Density-matrix bounds for NHS₂ as the N–S1 bond stretches, (6e, 7o)

The model geometry is planar C2v, with these bond lengths in Å: each N–S 1.63; N–H 1.03. Angle: S1–N–S2 132°. From there N–S1 is set to r = 1.4, 1.63, 2, 2.4, 2.8, 3.3 and 4.1 Å, the pieces moving rigidly. At each point H is the Coulomb Hamiltonian of 6 electrons in the 7 natural orbitals of a ¹A′ CASSCF/cc-pVDZ solution, with 17 inner orbitals (13 a′, 4 a″) kept full. This finite model is defined by its integrals in double precision, and its lower bounds say nothing about the continuum.

Orbitals at 1.63 Å (Cs labels; main atomic weights; outer means beyond the valence shells):
1 (a′): σ(N–S, N–H); N 2s 63%, S2 3p 14%
2 (a′): σ(N–S); N 2p 59%, S2 3p 20%
3 (a′): σ(N–H); N 2p 62%, H 1s 22%
4 (a′): σ*(N–H); H 1s 42%, N 2p 31%, non-valence 10%
5 (a′): σ*(N–S); N 2p 31%, S2 3p 25%, S1 3p 23%, non-valence 12%
6 (a′): σ*(N–S, N–H); N 2s 29%, S1 3p 22%, S2 3p 19%, non-valence 12%
7 (a″): partly outer

E(r) is H's lowest singlet eigenvalue, in millihartree (mEh) from −850.003 hartree. The correlation energy will mean its depth below the restricted Hartree–Fock solution of H that is reached from Φ, the closed-shell determinant of these orbitals with most weight in that state. How do the lower bounds hold up along this path, and do MP2 or coupled cluster fall below them?

Energy bounds are rounded outwards (lower ones down, upper ones up), and MP2, CCSD and CCSD(T) energies towards E. The bounds' gaps, and the percentages that follow, come from the printed numbers.

⟨H⟩ is linear in the one- and two-electron density matrices (the moments), so its minimum under conditions that every state obeys is a lower bound, here certified in interval arithmetic. The minimizing moments are called the optimum. With annihilators a, occupations n = a†a and their total N, ⟨B†B⟩ ≥ 0 for any linear combination B of monomials aa (D), a†a† (Q) or a†a (G). For aaa (T1) or a†aa (T2), the three-electron terms cancel in ⟨B†B + BB†⟩ ≥ 0. The moments are spin-invariant, and obey the sum rules ⟨X(N − 6)⟩ = ⟨XS_z⟩ = 0 for X = 1 or a†a.

Full CI gives the trial state Ψ (¹A′), which is numerically exact, so the gaps below are the lower bounds' own slack.
r | natural occupations | weight of Φ | correlation energy | E ≤
1.4 Å | 1.99 1.98 1.98 0.02 0.02 0.01 0.00 | 0.97 | 65.4 | −18.772
1.63 Å | 1.99 1.98 1.98 0.02 0.02 0.02 0.00 | 0.97 | 72.0 | −72.301
2 Å | 1.98 1.98 1.97 0.03 0.02 0.02 0.00 | 0.96 | 79.7 | −36.659
2.4 Å | 1.98 1.98 1.97 0.03 0.02 0.02 0.01 | 0.96 | 78.8 | 0.381
2.8 Å | 1.98 1.98 1.97 0.02 0.02 0.01 0.01 | 0.96 | 77.1 | 19.612
3.3 Å | 1.98 1.98 1.97 0.02 0.02 0.01 0.01 | 0.97 | 76.2 | 30.609
4.1 Å | 1.98 1.98 1.97 0.02 0.02 0.01 0.01 | 0.97 | 75.9 | 36.351

Lower bounds, with each gap as a share of the correlation energy:
r | DQ | DQG | DQG+T1 | DQG+T1+T2
1.4 Å | −247 (349%) | −23.24 (6.8%) | −20.139 (2.1%) | −18.885 (0.17%)
1.63 Å | −329 (357%) | −78.15 (8.1%) | −73.964 (2.3%) | −72.463 (0.23%)
2 Å | −319 (354%) | −44.14 (9.4%) | −38.95 (2.9%) | −36.891 (0.29%)
2.4 Å | −276 (351%) | −6.96 (9.3%) | −2.13 (3.2%) | 0.163 (0.28%)
2.8 Å | −243 (341%) | 12.65 (9.0%) | 17.15 (3.2%) | 19.423 (0.25%)
3.3 Å | −222 (332%) | 23.88 (8.8%) | 28.21 (3.1%) | 30.438 (0.22%)
4.1 Å | −211 (326%) | 29.72 (8.7%) | 33.99 (3.1%) | 36.187 (0.22%)
mean seconds | 0.08 | 0.1 | 0.3 | 1.9

Next is the DQG optimum, uncertified. An eigenvalue is the least value of a condition's mean square over B with coefficients of norm 1 (– if above −10⁻⁵).
r | DQG gap | largest difference from Ψ's occupations | T1 eigenvalue | T2 eigenvalue | gap closed by T1
1.4 Å | 4.468 | 0.0018 | −0.0028 | −0.0038 | 69%
1.63 Å | 5.849 | 0.0025 | −0.0042 | −0.0056 | 72%
2 Å | 7.481 | 0.0038 | −0.0055 | −0.0075 | 69%
2.4 Å | 7.341 | 0.0047 | −0.0041 | −0.0066 | 66%
2.8 Å | 6.962 | 0.0048 | −0.0036 | −0.0057 | 65%
3.3 Å | 6.729 | 0.0044 | −0.0034 | −0.0054 | 64%
4.1 Å | 6.631 | 0.0042 | −0.0034 | −0.0053 | 64%

At 1.63 Å, Ψ has the leading weights |2220000⟩ 0.970, |1211010⟩ 0.0048, |2202000⟩ 0.0047 (digits are occupations of that point's natural orbitals, in order). The DQG optimum violates T1, for example on orbitals 1 [σ(N–S, N–H)], 2 [σ(N–S)], 4 [σ*(N–H)], 5 [σ*(N–S)] and 6 [σ*(N–S, N–H)]. Take B₁ = a₆↓a₄↑a₂↑ and B₂ = a₅↑a₄↑a₁↓ (braces are anticommutators).
rounded mean of | Ψ | DQG
{B₁†, B₁} = n₂↑n₄↑n₆↓ + (1−n₂↑)(1−n₄↑)(1−n₆↓) = 1 − n₂↑ − n₄↑ − n₆↓ + n₂↑n₄↑ + n₂↑n₆↓ + n₄↑n₆↓ | 0.0093 | 0.0079
{B₂†, B₂} = n₁↓n₄↑n₅↑ + (1−n₁↓)(1−n₄↑)(1−n₅↑) | 0.0038 | 0.0001
{B₁†, B₂} = [n₄↑ + (1−n₄↑)]a†₂↑a†₆↓a₅↑a₁↓ = a†₂↑a†₆↓a₅↑a₁↓ | −0.0035 | −0.0037
In the last column the cross term's size exceeds the Cauchy–Schwarz limit √(0.0079×0.0001) = 0.0009. For B = B₁ + 2B₂, ⟨B†B + BB†⟩ = 0.0079 + 4×0.0001 − 4×0.0037 = −0.0065, against 0.0105 in Ψ. Alone, this 2×2 block gives E ≥ −78.09, closing 1.0% of the gap.

That optimum also violates T2, for example on orbitals 1 [σ(N–S, N–H)], 4 [σ*(N–H)] and 6 [σ*(N–S, N–H)]. Take B₁ = a†₄↓a₆↑a₄↑ and B₂ = a†₁↓a₆↑a₁↑.
rounded mean of | Ψ | DQG
{B₁†, B₁} = n₄↑(1−n₄↓)n₆↑ + (1−n₄↑)n₄↓(1−n₆↑) = n₄↓ − n₄↑n₄↓ + n₄↑n₆↑ − n₄↓n₆↑ | 0.0031 | 0.0015
{B₂†, B₂} = n₁↑(1−n₁↓)n₆↑ + (1−n₁↑)n₁↓(1−n₆↑) | 0.0023 | 0.0000
{B₁†, B₂} = [n₆↑ + (1−n₆↑)]a†₁↓a†₄↑a₄↓a₁↑ = a†₁↓a†₄↑a₄↓a₁↑ | 0.0008 | 0.0018
In the last column B₂ has a mean square of about zero, which by Cauchy–Schwarz leaves no room for such a cross term. For B = B₁ − B₂, ⟨B†B + BB†⟩ = 0.0015 + 0.0000 − 2×0.0018 = −0.0021, against 0.0038 in Ψ. Alone, this 2×2 block gives E ≥ −78.11, closing 0.7% of the gap.

At 2 Å, where the DQG gap is largest in mEh, Ψ has the leading weights |2220000⟩ 0.963, |2202000⟩ 0.0096, |1120110⟩ 0.0060. The DQG optimum violates T1, for example on orbitals 2 [σ(N–S2, N–H)] and 5, 6 [σ*(N–S2, N–H)]. Take B₁ = a₆↓a₆↑a₅↑ and B₂ = a₅↑a₂↓a₂↑.
rounded mean of | Ψ | DQG
{B₁†, B₁} = n₅↑n₆↑n₆↓ + (1−n₅↑)(1−n₆↑)(1−n₆↓) = 1 − n₅↑ − n₆↑ − n₆↓ + n₅↑n₆↑ + n₅↑n₆↓ + n₆↑n₆↓ | 0.9773 | 0.9808
{B₂†, B₂} = n₂↑n₂↓n₅↑ + (1−n₂↑)(1−n₂↓)(1−n₅↑) | 0.0019 | 0.0013
{B₁†, B₂} = [n₅↑ + (1−n₅↑)]a†₆↑a†₆↓a₂↓a₂↑ = a†₆↑a†₆↓a₂↓a₂↑ | −0.0349 | −0.0504
In the last column the cross term's size exceeds the Cauchy–Schwarz limit √(0.9808×0.0013) = 0.0357. For B = B₁ + 14B₂, ⟨B†B + BB†⟩ = 0.9808 + 196×0.0013 − 28×0.0504 = −0.1756, against 0.3725 in Ψ. Alone, this 2×2 block gives E ≥ −44.08, closing 0.8% of the gap.

That optimum also violates T2, for example on orbitals 1 [σ(N–S2, N–H)] and 5, 6 [σ*(N–S2, N–H)]. Take B₁ = a†₅↓a₆↑a₅↑ and B₂ = a†₁↓a₆↑a₁↑.
rounded mean of | Ψ | DQG
{B₁†, B₁} = n₅↑(1−n₅↓)n₆↑ + (1−n₅↑)n₅↓(1−n₆↑) = n₅↓ − n₅↑n₅↓ + n₅↑n₆↑ − n₅↓n₆↑ | 0.0036 | 0.0029
{B₂†, B₂} = n₁↑(1−n₁↓)n₆↑ + (1−n₁↑)n₁↓(1−n₆↑) | 0.0024 | −0.0003
{B₁†, B₂} = [n₆↑ + (1−n₆↑)]a†₁↓a†₅↑a₅↓a₁↑ = a†₁↓a†₅↑a₅↓a₁↑ | 0.0010 | 0.0021
The last column's −0.0003 for B₂ is already impossible, and the cross term makes it worse. For B = B₁ − 2B₂, ⟨B†B + BB†⟩ = 0.0029 − 4×0.0003 − 4×0.0021 = −0.0067, against 0.0092 in Ψ. Alone, this 2×2 block gives E ≥ −44.08, closing 0.8% of the gap.

At 4.1 Å, Ψ has the leading weights |2220000⟩ 0.965, |2111100⟩ 0.0043, |2020200⟩ 0.0043. The DQG optimum violates T1, for example on orbitals 1 [σ(N–S2, N–H)], 3 [on N], 4 [σ*(N–S2, N–H)], 6 [π*(N–S2)] and 7 [outer N s]. Take B₁ = a₇↑a₆↑a₃↑ and B₂ = a₆↑a₄↑a₁↑.
rounded mean of | Ψ | DQG
{B₁†, B₁} = n₃↑n₆↑n₇↑ + (1−n₃↑)(1−n₆↑)(1−n₇↑) = 1 − n₃↑ − n₆↑ − n₇↑ + n₃↑n₆↑ + n₃↑n₇↑ + n₆↑n₇↑ | 0.0067 | 0.0067
{B₂†, B₂} = n₁↑n₄↑n₆↑ + (1−n₁↑)(1−n₄↑)(1−n₆↑) | 0.0030 | 0.0009
{B₁†, B₂} = −[n₆↑ + (1−n₆↑)]a†₃↑a†₇↑a₄↑a₁↑ = −a†₃↑a†₇↑a₄↑a₁↑ | 0.0031 | 0.0034
In the last column the cross term's size exceeds the Cauchy–Schwarz limit √(0.0067×0.0009) = 0.0025. For B = B₁ − 2B₂, ⟨B†B + BB†⟩ = 0.0067 + 4×0.0009 − 4×0.0034 = −0.0033, against 0.0063 in Ψ. Alone, this 2×2 block, the better of two tried, gives E ≥ 29.76, closing 0.6% of the gap.

MP2, CCSD (iterated from the CISD amplitudes) and CCSD(T) are floating-point values for the same H, on the restricted Hartree–Fock solution that Φ relaxes to.
r | HOMO–LUMO gap (hartree) | MP2 | CCSD | CCSD(T)
1.4 Å | 1.34 | −8.1 | −18.602 | −18.654
1.63 Å | 1.24 | −60.4 | −72.05 | −72.133
2 Å | 1.01 | −23.4 | −36.27 | −36.42
2.4 Å | 1.02 | 13.7 | 0.75 | 0.60
2.8 Å | 0.98 | 33.3 | 19.93 | 19.810
3.3 Å | 0.95 | 44.8 | 30.90 | 30.789
4.1 Å | 0.94 | 50.8 | 36.63 | 36.524
All the values shown lie above the upper bounds, and so above E.

One point's lower bound and another's upper bound enclose E(4.1 Å) − E(1.63 Å), which the trial energies put at 108.652.
conditions | at least | at most | width over that
DQG | 29.72 − (−72.301) = 102.021 | 36.351 − (−78.15) = 114.501 | 11%
DQG+T1 | 33.99 − (−72.301) = 106.291 | 36.351 − (−73.964) = 110.315 | 3.7%
DQG+T1+T2 | 36.187 − (−72.301) = 108.488 | 36.351 − (−72.463) = 108.814 | 0.30%
DQG proves that 1.63 Å is the lowest of these points in this orbital space, whereas DQ cannot rule out 1.4 Å, 2 Å, 2.4 Å, 2.8 Å, 3.3 Å or 4.1 Å.